N-representability conditions beyond T1 and T2: 8 electrons in 6 orbitals of the singlet [CH]ON with its O–N bond stretched to 3.25 Å

The singlet CH₃NO (SMILES [CH]ON), with its O–N bond stretched from 1.54 to 3.25 Å. Bond lengths in Å: C–O 1.21. We keep 8 electrons in 6 localized RHF/6-31G orbitals, and freeze the other 16. Filled in the mean field: 1 = π(C–O), 2 = sp(C) + p(N), 3 = σ(O–N), 4 = sp(N). Empty: 5 = σ*(C–O–N), 6 = π*(C–O).

H = Σ h_pq E_pq + ½ Σ (pq|rs)(E_pq E_rs − δ_qr E_ps), where E_pq = a_p†a_q + b_p†b_q, and a and b annihilate up and down electrons. Our bounds are for this finite model, defined by these rounded integrals, with h_pq = h_qp, (pq|rs) = (qp|rs) = (rs|pq) and all others zero. Repulsion integrals under 3 were replaced by their mean field. All energies are in millihartree.
h11 = −3218, h22 = −2664, h33 = −3157, h44 = −2466, h55 = −2619, h66 = −2666, h12 = −1, h13 = −2, h14 = 1, h16 = 242, h23 = 108, h24 = −32, h25 = −2, h34 = −15, h35 = −285, h45 = 48
(11|11) = 619, (11|22) = 331, (11|33) = 532, (11|44) = 159, (11|55) = 358, (11|66) = 508, (22|22) = 499, (22|33) = 285, (22|44) = 194, (22|55) = 338, (22|66) = 449, (33|33) = 575, (33|44) = 237, (33|55) = 384, (33|66) = 416, (44|44) = 768, (44|55) = 362, (44|66) = 142, (55|55) = 397, (55|66) = 351, (66|66) = 562
(12|12) = 17, (13|13) = 26, (15|15) = 10, (16|16) = 147, (23|23) = 25, (24|24) = 11, (25|25) = 107, (26|26) = 62, (34|34) = 11, (35|35) = 127, (36|36) = 10, (45|45) = 35, (56|56) = 16
(11|16) = −120, (11|23) = −54, (11|24) = 6, (11|25) = 49, (11|35) = 154, (11|45) = −9, (22|16) = 88, (22|23) = −38, (22|24) = 3, (22|25) = 109, (22|35) = −12, (22|45) = −4, (33|16) = −124, (33|23) = −38, (33|24) = 6, (33|25) = 3, (33|34) = 3, (33|35) = 159, (33|45) = −11, (44|16) = −16, (44|23) = 70, (44|25) = −130, (44|35) = −106, (55|16) = −21, (55|23) = −3, (55|24) = 4, (55|35) = 10, (55|45) = −7, (66|16) = 24, (66|23) = −54, (66|24) = 5, (66|25) = 98, (66|35) = 77, (66|45) = −7
(12|13) = −3, (12|15) = 4, (12|26) = 32, (12|56) = 11, (13|15) = 10, (13|36) = −13, (13|56) = −11, (15|26) = 10, (15|36) = −9, (16|25) = 41, (16|35) = −83, (16|45) = 3, (23|25) = −45, (23|35) = −34, (24|34) = 11, (24|45) = −20, (25|35) = 22, (26|36) = −3, (26|56) = 19, (34|45) = −20, (35|45) = −3

We want a narrow window on the energy E of the lowest singlet. What should we reach for if even the three-index conditions T1 and T2 aren't enough? The variational 2-RDM (two-electron reduced density matrix) lower bound, or bootstrap, is a semidefinite program. Its unknowns are the one- and two-body moments (expectation values), and it minimizes ⟨H⟩ under conditions that the true state meets. The moments that it finds, the minimizer, need not be those of any state. They can be taken real, and averaged over spin rotations. We start with the sum rules ⟨N⟩ = 8, ⟨E_pq N⟩ = 8⟨E_pq⟩ and ⟨S²⟩ = 0, and with ⟨O†O⟩ ≥ 0 for every O that removes two electrons (the P condition), adds two (Q) or moves one (G). Once we have added the three-index conditions, we set a target for the gap. At each step we try several further conditions, and keep the cheapest that meets the target, or else the cheapest that gains at least nine tenths as much as the best.

For orbital 1, say, n1 = E11, m1 = 2 − n1, S1 is its spin, and z1, s1 and d1 project on zero, single and double occupation. A configuration lists the number of electrons in each orbital. The upper bound comes from a trial state, here the lowest singlet eigenvector, at −13869.936. Its main configurations, with their weights rounded down, are 222200 89.0%, 220220 2.3%, 121211 1.8%, 022202 1.7%, 202220 1.3%, 211220 0.93%. Numbers are computed in floating point unless they are called proved. Proved bounds are rounded outwards. Unproved energies and gains can be off by 1 in their last digit, as we round them so that they add up. Working uses the printed numbers, an expectation value given without working uses the unrounded moments, and a 0 may be a small number rounded.

P, Q and G give −13877.898, which leaves a gap of 7.962. We show a few of the moments, rounded, in units of 10⁻⁴. We mostly pick ones that differ a lot from the trial state's, or that a test below depends on.
moment | meaning | trial state | minimizer
z2 | orbital 2 empty | 196 | 311
m1n6 | holes in π(C–O) times electrons in π*(C–O) | 1136 | 1459
m2n6 | holes in orbital 2 times electrons in π*(C–O) | 336 | 856
n5n6 | electrons in σ*(C–O–N) times electrons in π*(C–O) | 419 | 1085
S2·S6 | spin correlation of orbital 2 and π*(C–O) | 22 | 74
E61² | a pair from π(C–O) to π*(C–O) | −2630 | −2895
E62² | a pair from orbital 2 to π*(C–O) | −1229 | −1937
Against the trial state, the minimizer changes the terms of H that move no electrons by +9.36. Among the others, it saves most on moving a pair from orbital 2 to π*(C–O) (−4.39), then a pair from π(C–O) to π*(C–O) (−3.91), then a pair from orbital 2 to σ*(C–O–N) (−3.66).
With K = n5 + n6 electrons excited, ⟨K(K − 1)⟩/⟨K⟩ would be 1 for double excitations alone. It is 1.08 in the trial state and 1.57 in the minimizer, whose excitations come in larger bunches.

Erdahl's T1 condition is ⟨O†O + OO†⟩ ≥ 0 for any sum O of products of three annihilators. The three-body terms cancel. T2 is like T1, but for products of a creator followed by two annihilators. The negative eigenvalues of the whole T1 matrix, over spin orbitals, add up to −1436 in those units, with most weight on products of the orbitals 256 (14%), 255 (12%), 126 (11%) and 166 (11%). Those of T2 add up to −10098, led by 1†25 (6%), 2†25 (5%), 3†25 (4%) and 5†26 (4%).

To find the numbered tests, we scan thousands of simple inequalities at the minimizer, and pick a few that it breaks, favouring short ones with a large estimated gain.

(1) The spin of π*(C–O) can couple to orbital 2 only while that holds one electron, and S2·S6 is −¾ in a singlet and ¼ in a triplet. So S2·S6 ≤ ¼ s2.
⟨¼ s2 − S2·S6⟩ = ¼(97) − 74 ≈ −50, which is impossible. The trial state gives 29.1.

(2) An odd number of electrons in π(C–O), σ*(C–O–N) and π*(C–O) leaves a net spin. With Y = m1 + n5 − n6 − 1 and T = S1 + S5 + S6, Y + 2Tz is odd, so its square is at least 1, and averaging over rotations gives 3Y² + 4T² ≥ 3.
⟨Y²⟩ = ⟨1 − m1 − n5 + 3 n6 + 2 z1 + 2 d5 + 2 d6 + 2 m1n5 − 2 m1n6 − 2 n5n6⟩ = 10000 − 864 − 1517 + 3(1057) + 2(245) + 2(571) + 2(362) + 2(624) − 2(1459) − 2(1085) = 9306
⟨T²⟩ = ⟨¾ s1 + ¾ s5 + ¾ s6 + 2 S1·S5 + 2 S1·S6 + 2 S5·S6⟩ = ¾(373) + ¾(375) + ¾(332) + 2(52) + 2(−202) + 2(−117) = 276
⟨3Y² + 4T² − 3⟩ = 3(9306) + 4(276) − 30000 = −978, which is impossible. The trial state gives 1032.

T2′ extends T2 by letting each of its two squares add its own single annihilators, on any of the same orbitals, to O.
Adding all of T1, which costs 2695, leaves 4.384. Adding all of T2′ as well, which costs 30201, leaves 0.402.

Step 1. Together they give −13870.338, which leaves a gap of 0.402. We set a target of 0.015.
moment | meaning | trial state | minimizer
m1m3 | holes in π(C–O) times holes in σ(O–N) | 242 | 272
m1n5 | holes in π(C–O) times electrons in σ*(C–O–N) | 402 | 446
n5n6 | electrons in σ*(C–O–N) times electrons in π*(C–O) | 419 | 460
E53 | an electron from σ(O–N) to σ*(C–O–N) | −268 | −267
E61E53 | electrons from π(C–O) to π*(C–O) and from σ(O–N) to σ*(C–O–N) | 2470 | 2519
Against the trial state, the minimizer changes the terms of H that move no electrons by +1.52. Among the others, it saves most on moving two electrons from π(C–O) and σ(O–N) to σ*(C–O–N) and π*(C–O) (−0.75), then an electron from σ(O–N) to σ*(C–O–N) (−0.46), then two electrons from π(C–O) and σ*(C–O–N) to σ(O–N) and π*(C–O) (−0.24).

We can ask that a few orbitals have a positive reduced density matrix, with only the electron numbers and spins that the other orbitals can complete. Its higher moments are new unknowns, shared with any other condition on those orbitals.
A condition's cost is its number of Lagrange multipliers: one for an equation or inequality, and r(r + 1)/2 for each spin block with r rows, which makes 2034 for P, Q and G. Its least eigenvalue is that of its matrix at the current minimizer, in the moments' units, with a row for each distinct product of operators. Its gain is the rise in the bound when we add it and solve again. A density matrix has a row for each allowed state. Higher moments are chosen to make the least eigenvalue as large as possible, even where kept conditions share them.
To search for good orbitals for a type and size of condition, we find its least eigenvalue on up to 20 sets, and try those where it is lowest.
condition | cost | least eigenvalue | gain
density matrix of {2,3,5} | 91 | −0.01 | 0.001
density matrix of {1,2,3,6} | 507 | −0.20 | 0.063
density matrix of {1,2,5,6} | 507 | −0.39 | 0.174
density matrix of {1,3,5,6} | 507 | −0.72 | 0.244
density matrices of all triples | 1820 | −0.02 | 0.001
We keep the density matrix of {1,3,5,6}, and the gap falls to 0.158.

Step 2. The unit is now 10⁻⁵.
moment | meaning | trial state | minimizer
m4 | holes in sp(N) | 252 | 289
m4n5 | holes in sp(N) times electrons in σ*(C–O–N) | 477 | 544
S3·S6 | spin correlation of σ(O–N) and π*(C–O) | 222 | 202
E51E62 | electrons from π(C–O) to σ*(C–O–N) and from orbital 2 to π*(C–O) | −281 | −115
E51E63 | electrons from π(C–O) to σ*(C–O–N) and from σ(O–N) to π*(C–O) | −8643 | −8766

The Brillouin conditions are ⟨[H, E_pq]⟩ = 0, which holds in any eigenstate.
condition | cost | least eigenvalue | gain
Brillouin conditions | 15 | – | 0.012
density matrix of {2,4,5} | 91 | 0 | 0.000
density matrix of {1,2,3,6} | 507 | −0.76 | 0.039
density matrix of {1,2,5,6} | 507 | −1.6 | 0.055
density matrix of {2,3,5,6} | 507 | −0.32 | 0.044
We keep the density matrix of {1,2,5,6}, and the gap falls to 0.103.

Step 3.
moment | meaning | trial state | minimizer
m4 | holes in sp(N) | 252 | 276
m4n5 | holes in sp(N) times electrons in σ*(C–O–N) | 477 | 521
S3·S6 | spin correlation of σ(O–N) and π*(C–O) | 222 | 212
E61² | a pair from π(C–O) to π*(C–O) | −26296 | −26356
E61E53 | electrons from π(C–O) to π*(C–O) and from σ(O–N) to σ*(C–O–N) | 24696 | 24809

condition | cost | least eigenvalue | gain
density matrix of {2,4,5} | 91 | 0.01 | 0.000
density matrix of {1,2,3,5} | 507 | −0.20 | 0.038
density matrix of {1,2,3,6} | 507 | −0.44 | 0.043
density matrix of {2,3,5,6} | 507 | −0.26 | 0.043
We keep the density matrix of {1,2,3,6}, and the gap falls to 0.060.

Step 4.
moment | meaning | trial state | minimizer
m4 | holes in sp(N) | 252 | 270
n6 | electrons in π*(C–O) | 8276 | 8314
S4·S6 | spin correlation of sp(N) and π*(C–O) | 0 | −5
E52 | an electron from orbital 2 to σ*(C–O–N) | −4513 | −4480
E61E53 | electrons from π(C–O) to π*(C–O) and from σ(O–N) to σ*(C–O–N) | 24696 | 24787
Against the trial state, the minimizer changes the terms of H that move no electrons by +0.208. Among the others, it saves most on moving two electrons from π(C–O) and σ(O–N) to σ*(C–O–N) and π*(C–O) (−0.136), then an electron from orbital 2 to σ*(C–O–N) (−0.042).

condition | cost | least eigenvalue | gain
density matrix of {2,4,5} | 91 | 0 | 0.000
density matrix of {1,2,3,5} | 507 | −0.06 | 0.016
density matrix of {2,3,4,5} | 507 | −0.09 | 0.006
density matrix of {2,3,5,6} | 507 | −0.16 | 0.017
We keep the density matrix of {2,3,5,6}, and the gap falls to 0.043.

We stop here, at our limit of four steps.

These four additions cost 2028, and fall short of the target. Leaving out each addition in turn would lose 0.083, 0.035, 0.017 and 0.017. With our additions but without T2′, the gap would be 0.168.

For the conditions that we kept, the Lagrange multipliers write H as a constant plus terms with nonnegative expectation values (a sum-of-squares certificate, too long to print). Rounding them and the trial state, checking in exact arithmetic and rounding the result outwards proves −13869.980 ≤ E ≤ −13869.935.
Evaluating the certificate in the trial state shows where the remaining gap is, rounded so as to add up: 0.001 in Q, 0.027 in all of T2′, 0.006 in the density matrix of {1,3,5,6}, 0.001 in the density matrix of {1,2,5,6}, 0.003 in the density matrix of {1,2,3,6} and 0.005 in the density matrix of {2,3,5,6}. The other conditions have under 0.001 each.